First stop band for sound in a laminate of four layers

Longitudinal waves cross an infinite laminate of period 1, obeying −(p u′)′ = λ w u with λ = (2πν)². Its layers have thicknesses d = 0.1, 0.1, 0.6 and 0.2, moduli p = 1, 50, 5 and 4, and densities w = 3, 3, 5 and 2. Bound the frequencies ν₁ and ν₂ at the edges of the first gap.

Bounds are rounded outwards (lower ones down, upper ones up). Percentages come from the printed numbers, and those after “at least” are rounded down.

The edges are the two lowest antiperiodic eigenvalues λⱼ = 1/xⱼ, and by Hadamard's theorem the period's transfer matrix has (2 + tr T)/4 = Π(1 − λxⱼ). A layer with r = d/p, m = wd and φ² = λrm multiplies (u, pu′) by [[cos φ, r sin φ/φ], [−λm sin φ/φ, cos φ]]. The running product T is a power series with exact rational coefficients, shown here cut short and rounded:

through layer | r | m | T₁₁ | T₁₂ | T₂₁ | T₂₂
1 | 0.1 | 0.3 | 1 − 0.015λ + 0.0000375λ² | 0.1 − 0.0005λ | −0.3λ + 0.0015λ² | 1 − 0.015λ + 0.0000375λ²
2 | 0.002 | 0.3 | 1 − 0.0159λ + 4.5075×10⁻⁵λ² | 0.102 − 0.0005602λ | −0.6λ + 0.00612λ² | 1 − 0.0453λ + 0.00019502λ²
3 | 0.12 | 3 | 1 − 0.2679λ + 0.013361λ² | 0.222 − 0.0315562λ | −3.6λ + 0.34182λ² | 1 − 0.5313λ + 0.033790λ²
4 | 0.05 | 0.4 | 1 − 0.4579λ + 0.033748λ² | 0.272 − 0.060508λ | −4λ + 0.48631λ² | 1 − 0.6301λ + 0.052038λ²

The full, unrounded product has
(2 + tr T)/4 ≈ 1 − 0.272 λ + 0.0214465 λ² − 0.000657153 λ³ + 1.06825×10⁻⁵ λ⁴ − 1.07487×10⁻⁷ λ⁵ + …

The xⱼ are the Green's operator's eigenvalues, all positive, and Newton's identities give its traces sₙ = Σ xⱼⁿ:
s₁ = Σr Σm/4 = 0.272×4/4 = 0.272
s₂ ≈ 0.272 s₁ − 0.0214465 × 2 ≈ 0.0310910
s₃ ≈ 0.272 s₂ − 0.0214465 s₁ + 0.000657153 × 3 ≈ 0.00459476
s₄ ≈ 0.272 s₃ − 0.0214465 s₂ + 0.000657153 s₁ − 1.06825×10⁻⁵ × 4 ≈ 0.000718997
s₅ ≈ 0.272 s₄ − 0.0214465 s₃ + 0.000657153 s₂ − 1.06825×10⁻⁵ s₁ + 1.07487×10⁻⁷ × 5 ≈ 0.000115089

Since x₁ ≤ s₁, ν₁ ≥ 0.305 (Lyapunov, Krein). The ratio sₙ/sₙ₋₁ bounds x₁ from below, being a weighted mean of the xⱼ. Likewise the roots of (s₃ − xs₂)(s₅ − xs₄) = (s₄ − xs₃)² are Ritz values, and bound x₁ and x₂ from below. From these s₂ to s₅, x² − 0.22101x + 0.0095368 ≈ 0, so x₁ ≥ 0.16222 and x₂ ≥ 0.0587. Each leaves less of s₅ for the other: x₁⁵ + x₂⁵ ≤ s₅, with x₂ ≤ x₁, gives x₁ ≤ 0.16281 and x₂ ≤ 0.0773. The exact traces confirm all four. Without rounding, in terms of ν = 1/(2π√x), and ending at other traces, against a true gap of about 0.22409 (uncertified, from the roots of 2 + tr T):

last trace | ν₁ | ν₂ | share of the gap proved
1 | ≥ 0.305 | ≥ 0.431 | none
2 | [0.379, 0.471] | ≥ 0.450 | none
3 | [0.390, 0.415] | ≥ 0.477 | 27.7%
4 | [0.3933, 0.3998] | [0.511, 0.957] | 49.6%
5 | [0.39444, 0.39515] | [0.573, 0.657] | 79.4%
6 | [0.394621, 0.394671] | [0.608, 0.625] | 95.2%
7 | [0.3946357, 0.3946391] | [0.6168, 0.6196] | 99.1%
8 | [0.3946367, 0.3946370] | [0.61842, 0.61888] | 99.9%
9 | [0.3946367, 0.3946369] | [0.618678, 0.618754] | 99.98%

Nine traces take 16 ms and forbid 0.3946369 < ν < 0.618678, a band 44% as wide as its central frequency. By their upper bounds, the two edges supply at least 59% and 24% of s₁, and 93% and 6.3% of s₃. The travel time is Σ√(rm) ≈ 0.1732 + 0.02449 + 0.6000 + 0.1414, so Bragg's condition gives ν ≈ 0.532, inside the gap.